The order of the levels of a potential that changes its power

In the continuum in three dimensions, H = −∇² + V(r) (ħ = 1, mass ½), with V(r) = 0.5√(1 + r). A level's label starts with its number of radial nodes plus one. In what order do the lowest levels come, and how short a proof does each step have?

Bounds are rounded outwards (lower ones down, upper ones up), and each staircase's heights away from the curve that it bounds, sometimes with an extra margin. Gaps between levels come from the printed numbers.

At a fixed energy ε, the reduced radial function obeys w″ = Qw, with Q = ℓ(ℓ + 1)/r² + (V − ε). By Sturm's theorem its zeros count the sector's levels below ε, and raising Q can only remove zeros. So a staircase above Q can prove that one level is below ε, and a staircase below Q that the next is above. The table lists consecutive levels from a validated integration, with the running number of states, not counting spin. It then gives the uncertified kinetic energy, the gap to the next level, between the middles of their intervals and relative to the lower one's kinetic energy, a separating ε, and the fewest steps found for the two staircases, with at most 60 each and round radii.

level | E between | states | ⟨T⟩ | gap | ε | steps
1s | 1.1944 and 1.1945 | 1 | 0.188 | 128% | 1.32 | 5 + 2
1p | 1.4356 and 1.4357 | 4 | 0.244 | 57% | 1.51 | 9 + 9
2s | 1.5744 and 1.5745 | 5 | 0.274 | 19% | 1.6 | 26 + 11
1d | 1.6260 and 1.6261 | 10 | 0.287 | 38% | 1.68 | 10 + 9
2p | 1.7363 and 1.7364 | 13 | 0.310 | 16% | 1.77 | 23 + 16
1f | 1.7869 and 1.7870 | 20 | 0.323 | 19% | 1.82 | 13 + 27
3s | 1.8467 and 1.8468 | 21 | 0.334 | 10% | – | none found
2d | 1.8804 and 1.8805 | 26 | 0.342 | 14% | 1.91 | 23 + 12
1g | 1.9280 and 1.9281 | 35 | 0.353 | – | – | –

Three of these pairs of staircases are written out below. On a step of height ±k², let a be k times its length. Then y = w′/w becomes k(y + k tanh a)/(k + y tanh a) for +k², and k(y − k tan a)/(k + y tan a) for −k². w starts at zero, and the last step adds a zero if it's entered with y < −k. A wall is an infinitely high step, which starts w at zero or ends the count. Each row gives the radius where a step ends, its height (proved in interval arithmetic), a, the new y and the zeros so far. The proof itself uses unrounded a and y.

For 1p < 1.51, Q = 2/r² − 1.51 + 0.5√(1 + r), and a staircase above Q must give at least one zero:
r | height | a | y | zeros
0.86 | wall | – | ∞ | 0
1.6 | 1.877 | 1.014 | 1.785 | 0
2.35 | 0.078 | 0.2095 | 0.7945 | 0
4.6 | −0.232 | 1.084 | −0.02794 | 0
5.5 | −0.169 | 0.3700 | −0.1925 | 0
6.6 | −0.085 | 0.3207 | −0.3706 | 0
8.2 | 0.037 | 0.3078 | −0.7366 | 0
13 | 0.373 | 2.932 | 0.6491 | 1
∞ | wall | – | – | 1

For 2s > 1.51, Q = 0.5√(1 + r) − 1.51, and a staircase below Q must give at most one zero:
r | height | a | y | zeros
1 | −1.011 | 1.005 | 0.6379 | 0
1.85 | −0.803 | 0.7617 | −0.1291 | 0
4.3 | −0.666 | 1.999 | 1.231 | 1
5.4 | −0.359 | 0.6591 | 0.2959 | 1
6.3 | −0.246 | 0.4464 | 0.04549 | 1
7.3 | −0.16 | 0.4000 | −0.1180 | 1
8.5 | −0.07 | 0.3175 | −0.2401 | 1
10.5 | 0.031 | 0.3521 | −0.3350 | 1
∞ | 0.185 | – | k ≈ 0.4301 | 1

For 1d < 1.68, Q = 6/r² − 1.68 + 0.5√(1 + r), and a staircase above Q must give at least one zero:
r | height | a | y | zeros
1.55 | wall | – | ∞ | 0
2.45 | 1.616 | 1.144 | 1.558 | 0
3.2 | 0.249 | 0.3742 | 0.8204 | 0
4 | −0.069 | 0.2101 | 0.4588 | 0
6.1 | −0.186 | 0.9057 | −0.03867 | 0
7.2 | −0.132 | 0.3996 | −0.2012 | 0
8.3 | −0.068 | 0.2868 | −0.3600 | 0
10 | 0.039 | 0.3357 | −0.7222 | 0
15 | 0.347 | 2.945 | 0.6220 | 1
∞ | wall | – | – | 1

For 2p > 1.68, Q = 2/r² − 1.68 + 0.5√(1 + r), and a staircase below Q must give at most one zero:
r | height | a | y | zeros
1.05 | 0.849 | 0.9675 | 1.232 | 0
1.75 | −0.198 | 0.3115 | 0.5758 | 0
6.1 | −0.461 | 2.954 | 0.8407 | 1
7.1 | −0.294 | 0.5422 | 0.2658 | 1
8 | −0.218 | 0.4202 | 0.04556 | 1
8.9 | −0.149 | 0.3474 | −0.09035 | 1
10 | −0.082 | 0.3150 | −0.2047 | 1
11.5 | −0.002 | 0.06708 | −0.2999 | 1
∞ | 0.102 | – | k ≈ 0.3194 | 1

For 2d < 1.91, Q = 6/r² − 1.91 + 0.5√(1 + r), and a staircase above Q must give at least two zeros:
r | height | a | y | zeros
0.99 | wall | – | ∞ | 0
1.55 | 4.918 | 1.242 | 2.621 | 0
2 | 1.386 | 0.5298 | 1.535 | 0
2.4 | 0.457 | 0.2704 | 1.071 | 0
2.75 | 0.054 | 0.08133 | 0.7933 | 0
3.1 | −0.148 | 0.1346 | 0.5793 | 0
3.5 | −0.273 | 0.2090 | 0.3793 | 0
4 | −0.359 | 0.2996 | 0.1625 | 0
6.1 | −0.416 | 1.354 | −1.292 | 0
8.3 | −0.298 | 1.201 | 0.5290 | 1
9 | −0.254 | 0.3528 | 0.2477 | 1
9.5 | −0.223 | 0.2361 | 0.1191 | 1
10 | −0.191 | 0.2185 | 0.02075 | 1
10.5 | −0.159 | 0.1994 | −0.05920 | 1
11 | −0.128 | 0.1789 | −0.1277 | 1
11.5 | −0.096 | 0.1549 | −0.1882 | 1
12 | −0.065 | 0.1275 | −0.2440 | 1
12.5 | −0.034 | 0.09220 | −0.2974 | 1
13.5 | 0.027 | 0.1643 | −0.3838 | 1
14.5 | 0.088 | 0.2966 | −0.4756 | 1
16 | 0.176 | 0.6293 | −0.6570 | 1
20 | 0.397 | 2.520 | 1.194 | 2
∞ | wall | – | – | 2

For 1g > 1.91, Q = 20/r² − 1.91 + 0.5√(1 + r), and a staircase below Q must give no zeros:
r | height | a | y | zeros
3.6 | 0.7055 | 3.024 | 0.8439 | 0
4.5 | 0.2502 | 0.4502 | 0.6162 | 0
5.2 | 0.0746 | 0.1912 | 0.4683 | 0
5.8 | −0.0117 | 0.06490 | 0.3600 | 0
6.5 | −0.0674 | 0.1817 | 0.2488 | 0
9.1 | −0.0981 | 0.8143 | −0.04508 | 0
9.8 | −0.0795 | 0.1974 | −0.1048 | 0
10.5 | −0.0586 | 0.1695 | −0.1579 | 0
11.5 | −0.0331 | 0.1819 | −0.2278 | 0
12.5 | 0.0089 | 0.09434 | −0.2832 | 0
14 | 0.0551 | 0.3521 | −0.3444 | 0
∞ | 0.1285 | – | k ≈ 0.3585 | 0